Twelve s and d bosons between the U(5), O(6) and SU(3) limits: the lowest L = 0 level

In the interacting boson model of a nucleus, twelve bosons occupy one s and five d states. With n_d the number of d bosons, d̃_m = (−1)^m d_(−m) and T_k = [d† × d̃] coupled to rank k,
H = −Q·Q + 2 T₃·T₃, Q = d†s + s†d̃ − 0.8 (√7/2) T₂,
in units of the quadrupole strength. Bound E, the lowest energy with angular momentum L = 0.

After allowing for any numerical error, bounds are rounded outwards (lower ones down, upper ones up), and gaps come from the printed numbers. In the pair matrices, diagonal elements are rounded down, and the others away from zero.

Q = 0.2 Q′ + 0.8 Q″ mixes generators of O(6) and SU(3), so Q·Q = 0.2 Q′·Q′ + 0.8 Q″·Q″ − 0.28 T₂·T₂. In the labels σ of O(6) and τ of O(5), Q′·Q′ = σ(σ + 4) − τ(τ + 3), while Q″·Q″ = C/2 − 3L(L + 1)/8 with the SU(3) Casimir C = λ² + μ² + λμ + 3λ + 3μ, and T₂·T₂ = [4n_d(n_d + 5) − 4τ(τ + 3) + L(L + 1)]/14. Also T₃·T₃ = τ(τ + 3)/2 − L(L + 1)/10. So at L = 0, H = f − 0.2 σ(σ + 4) − 0.4 C, with f = 0.4 n_d + 0.08 n_d² + 1.12 τ(τ + 3), and E is at least the sum of the parts' minima. This L allows τ = 0, 3, 6, 9, 12 with n_d = τ, τ + 2, …, and f is least at n_d = 0, τ = 0. With σ ≤ 12 and C ≤ 24·27 (at λ = 24, μ = 0), E ≥ 0 − 38.4 − 259.2 ≥ −297.60. The first two parts both conserve τ, and together are tridiagonal in n_d, since σ(σ + 4) = 12·16 − P†P with P = d̃·d̃ − s². At τ = 0 the diagonal is (−12, −17.28, −18.72, −16.32, −10.08, 0, 13.92) and the off-diagonal −0.2·(√1320, √2520, √3024, √2640, √1560, √360), with no eigenvalue below −34.48. Next, τ = 3 has none below −13.49, τ = 6 none below 28.82 and τ = 9 none below 92.98, nor does the remaining τ. So E ≥ −34.48 − 259.2 ≥ −293.68.

H is also a sum over 66 pairs, once one-body terms are shared among 11 partners. On the pair states (s², d²) of spin 0, (sd, d²) of spin 2 and d² of spin 4, the pair Hamiltonian, rounded so that its lowest eigenvalues can only fall, is [−0.9091, −4.4722; −4.4722, −7.7164], [−2.3928, 2.9934; 2.9934, 3.8036] and −0.1164, with lowest eigenvalues ≥ −9.9329, −3.6027 and −0.1164. So E ≥ 66·(−9.9329) ≥ −655.58. Fixing ⟨L·L⟩ = 0 gives −365.37. That optimum is no state, since its unrounded moments give ⟨|d†s − s†d̃|²⟩ ≈ −156 and ⟨T₃·T₃⟩ ≈ −42.

Squares of one-body operators can't be negative, so they can be subtracted from H first, as can any multiple of L·L, which vanishes in this sector. The best choice, rounded, is O₁†·O₁ + 1.8 T₃·T₃ + 0.37 L·L, with O₁ = −0.2 d†s + 0.3 s†d̃. The pair matrices become [−0.9455, −4.2039; −4.2039, 0.8854], [−2.98, 2.9934; 2.9934, 2.2654] and −4.3146, with lowest eigenvalues ≥ −4.3325, −4.3372 and −4.3146. So E ≥ 66·(−4.3372) ≥ −286.26. Unrounded, the bound is −285.75. Reoptimized, it falls to −286.09 without the squares of rank 2 and −301.34 without T₃·T₃, while any other one kind can be left out to these digits.

The lowest L = 0 states of the three symmetry limits, and diagonalization (358 states), give upper bounds. The relaxations' moments are uncertified.
source | bound on E | ⟨n_d⟩ | ⟨n_d²⟩ | ⟨Q·Q⟩ | ⟨T₃·T₃⟩
U(5) vibrator | ≤ −59.99 | 0 | 0 | 60.00 | 0
O(6) γ-soft rotor | ≤ −209.46 | 5.08 | 29.19 | 209.46 | 0.00
SU(3) rotor | ≤ −269.80 | 7.65 | 61.46 | 284.38 | 7.29
diagonalization | ≤ −274.09 | 7.02 | 52.36 | 283.93 | 4.92
with squares (30 ms) | ≥ −285.75 | 7.14 | 56.61 | 285.74 | 0.00
pairs and L·L (20 ms) | ≥ −365.37 | 8.42 | 101.08 | 281.13 | −42.11
So −285.75 ≤ E ≤ −274.09, with the lower bound from the unrounded squares, which aren't printed. Relative to the quadrupole energy 283.93, the gaps are 8.3% for the separate Casimirs, 6.9% for the tridiagonal bound, 32% for pairs with ⟨L·L⟩ fixed and 4.1% with squares.

Two lower bounds and the upper bound, for even L up to 8:
L | tridiagonal | with squares | E ≤
0 | −293.68 | −285.75 | −274.09
2 | −288.31 | −283.52 | −270.68
4 | −279.63 | −278.29 | −262.85
6 | −267.65 | −269.99 | −250.88
8 | −252.34 | −258.47 | −235.09
E(2) − E(0) lies between −9.43 and 15.07, so these bounds don't order the two.